A moment bootstrap for the pair-hopping model on the Union Jack lattice at n = 2/3

Spin-½ electrons move on an infinite two-dimensional lattice with sites A and B in each cell. Each cell's bonds, with the far end's cell offset in brackets, are of two types:
  α (half-diagonals): A–B, B–A(1,0), B–A(0,1), B–A(1,1), with t = 1, W = −2
  β (sides): A–A(1,0), A–A(0,1), with t = 0.25, W = −0.12
Coordination numbers are 8 for A, and 4 for B.

  H = Σ_bonds [−t T_ij − W P_ij],

with T_ij = Σ_σ (c†_iσ c_jσ + h.c.), n_i = n_i↑ + n_i↓ and P_ij = c†_i↑ c†_i↓ c_j↓ c_j↑ + h.c. There are n = 2/3 electrons per site, or 4/3 per cell, and e is the ground-state energy per site. Which families of operators raise the lower bound on e most?

Bounds on e are rounded outwards (lower ones down, upper ones up). Gaps and percentages come from the rounded bounds.

For any operators O_a, the matrix ⟨O_a† O_b⟩ is positive semidefinite. The expectation values (moments) of a ground state averaged over the symmetries of H obey this. So the least energy of all symmetric moments that do, and that have the given density, is a lower bound, which a sum of squares certifies. Sites are named by position, so B10 is site B of cell (1,0). The equations of motion
  [c↑(A11), H] = −[c↑(B00) + c↑(B01) + c↑(B10) + c↑(B11)] − 0.25 [c↑(A01) + c↑(A10) + c↑(A12) + c↑(A21)] + 2 c†↓(A11) [c↓(B00) c↑(B00) + c↓(B01) c↑(B01) + c↓(B10) c↑(B10) + c↓(B11) c↑(B11)] + 0.12 c†↓(A11) [c↓(A01) c↑(A01) + c↓(A10) c↑(A10) + c↓(A12) c↑(A12) + c↓(A21) c↑(A21)],
  [c↑(B00), H] = −[c↑(A00) + c↑(A01) + c↑(A10) + c↑(A11)] + 2 c†↓(B00) [c↓(A00) c↑(A00) + c↓(A01) c↑(A01) + c↓(A10) c↑(A10) + c↓(A11) c↑(A11)]
suggest which O to try.

Positive density matrices on single bonds, kept throughout, give e ≥ −2.9825. At that optimum the amplitudes g = ⟨c†_i↑ c_j↑⟩ around site A have Σg² = 4 × 0.1683² + 4 × 0.3852² ≈ 0.707, above Pauli's limit ⟨n↑⟩(1 − ⟨n↑⟩) = 0.385 × 0.615 ≈ 0.237. Operators are taken from windows: those of radius 0 to 2, counted in bonds, around the sites A00 B00 A01 hold 3, 14 and 34 sites. Taking as O every c_i and c†_i in the largest window gives −2.8733. That optimum has Σg² = 4 × 0.127² + 4 × 0.179² ≈ 0.193. The site is empty, spin up, spin down or doubly occupied with probabilities 0.504, 0.1365, 0.1365 and 0.223, for which Cauchy–Schwarz allows 0.1365(√0.504 + √0.223)² ≈ 0.191, so no state has these moments. Adding b_iσ = (2n_i,−σ − 1)c_iσ gives −2.7805. With windows of radius 0, 1 and 2 this bound is −2.8882, −2.7919 and −2.7805.

Upper bounds come from trial states. Uncorrelated sites, filled at random, have energy 0. A Hartree–Fock state with no appreciable local spins and about equal densities on equivalent sites gives e ≤ −1.3087. Separate strips holding 7/9 of the bonds, in matrix-product states of bond dimension 120, give e ≤ −1.6582. A gap is the distance from a lower bound to −1.6582, relative to the energy 1.6582 gained over the uncorrelated sites.

Each round now tries every remaining family and keeps the best. One-site operators fill the window of radius 1, and the others that of radius 0, which has 3 bonds. Here a pair i, j is a bond; a triple i, j, k is any three connected sites; ñ_i = n_i − 1; S is the spin. Adjoints and all spin components are included. The 4-site ρ is the density matrix of the sites B00 A01 B01 A11. A ground state also has ⟨[H, O]⟩ = 0, which is tried for number-conserving O of low degree whose equation needs no new moments. Each entry is the rise of the rounded lower bound, in percent of the distance 1.1223 from −2.7805 to the upper bound, and 0 stands for anything under 0.05.
family | new moments at first | round 1 | round 2 | round 3 | round 4 | round 5
{n_i, n_i², S_i, c†_i c_j} | 88 | 1.5 | 0 | 0 | 0 | 0
{c_i c_i, c_i c_j} | 28 | 9.3 | 0 | 0 | 0 | 0
ñ_i c_j | 121 | 2.4 | 0.3 | 1.2 | kept | kept
S_i c_j | 122 | 0.7 | 0.3 | 0.5 | 0.5 | 0.2
c†_i c_j c_j | 124 | 12.1 | 0.5 | kept | kept | kept
S_i S_j | 2 | 0 | 0 | 0 | 0 | 0
ñ_i ñ_j | 2 | 0 | 0 | 0 | 0 | 0
{c†_i b_j, b†_i b_j} | 26 | 0 | 0 | 0 | 0 | 0
S_i b_j | 122 | 0.6 | 0.1 | 0.1 | 0.1 | 0
ñ_i b_j | 121 | 2.1 | 0.3 | 0.5 | 0.8 | kept
c†_i c_j c_k | 196 | 6.7 | 0 | 0 | 0.2 | 0.1
ñ_i ñ_j c_k | 113 | 0 | 0.2 | 0.4 | 0.1 | 0.1
4-site ρ | 283 | 42.6 | kept | kept | kept | kept
⟨[H, O]⟩ = 0 | 0 | no equations | no equations | 0 | 0 | 0
Once c†_i c_j c_j is in, the gain from ñ_i c_j grows from 0.3% to 1.2%. Most of what c†_i c_j c_j offered in round 1 is also supplied by 4-site ρ. Most of what {c_i c_i, c_i c_j} offered in round 1 is also supplied by 4-site ρ.

In the ladder each row adds to those above it. The last columns are some uncertified means at one optimum. Sums and limits use their unrounded values.
added | moments | largest matrix | seconds for this solve alone | lower bound | gap | T_ij on α | P_ij on α | T_ij on β | P_ij on β | S_i·S_j on β | Σg² | its Cauchy–Schwarz limit
bonds only | 22 | 4 | <0.1 | −2.9825 | 80% | 0.673 | −0.324 | 1.541 | 0.392 | −0.284 | 0.707 | 0.227
c_i | 50 | 34 | <0.1 | −2.8733 | 73% | 0.508 | −0.411 | 0.716 | −0.276 | −0.064 | 0.193 | 0.191
b_i | 114 | 68 | 0.1 | −2.7805 | 68% | 0.207 | −0.555 | 0.363 | −0.461 | −0.026 | 0.044 | 0.102
4-site ρ | 397 | 68 | 0.7 | −2.3022 | 39% | 0.223 | −0.448 | 0.457 | 0.416 | −0.023 | 0.065 | 0.113
c†_i c_j c_j | 506 | 74 | 0.8 | −2.2966 | 38% | 0.188 | −0.467 | 0.407 | 0.424 | −0.019 | 0.050 | 0.098
ñ_i c_j | 615 | 80 | 0.7 | −2.2828 | 38% | 0.170 | −0.477 | 0.339 | 0.426 | −0.014 | 0.036 | 0.089
ñ_i b_j | 718 | 86 | 1 | −2.2742 | 37% | 0.125 | −0.500 | 0.313 | 0.444 | −0.011 | 0.028 | 0.069
S_i c_j | 827 | 92 | 1 | −2.2718 | 37% | 0.119 | −0.503 | 0.306 | 0.447 | −0.008 | 0.027 | 0.066
all the others at once | 1367 | 107 | 3 | −2.2681 | 37% | 0.109 | −0.508 | 0.287 | 0.449 | −0.010 | 0.024 | 0.060
A spin with eight neighbours has Σ_j S_i·S_j ≥ −2.5. In the row 'bonds only', site A holds a spin with probability 0.379, which allows −0.948, yet the sum is −1.145. The later rows respect this to 0.01 at that site.

From the bound −2.2718 after round 5, leaving out 4-site ρ costs 0.3351; c_i costs 0.0557; b_i costs 0.0256; ñ_i c_j costs 0.0146; c†_i c_j c_j costs 0.0083; ñ_i b_j costs 0.0054; S_i c_j costs 0.0024.

The gap 0.6099 of the best bound splits among the terms of H by the difference of their uncertified means:
term | coefficient per site | mean in the bound | in the best trial state | part of the gap
T_ij on α bonds | −2 | 0.10897 | 0.07021 | 0.078
P_ij on α bonds | 4 | −0.50802 | −0.37686 | 0.525
T_ij on β bonds | −0.25 | 0.28735 | 0.16977 | 0.029
P_ij on β bonds | 0.12 | 0.44856 | 0.26707 | −0.022

Result: −2.2681 ≤ e ≤ −1.6582, a gap of 37%. The best mean-field energy found, −1.3087, is too high by 0.3495 to 0.9594.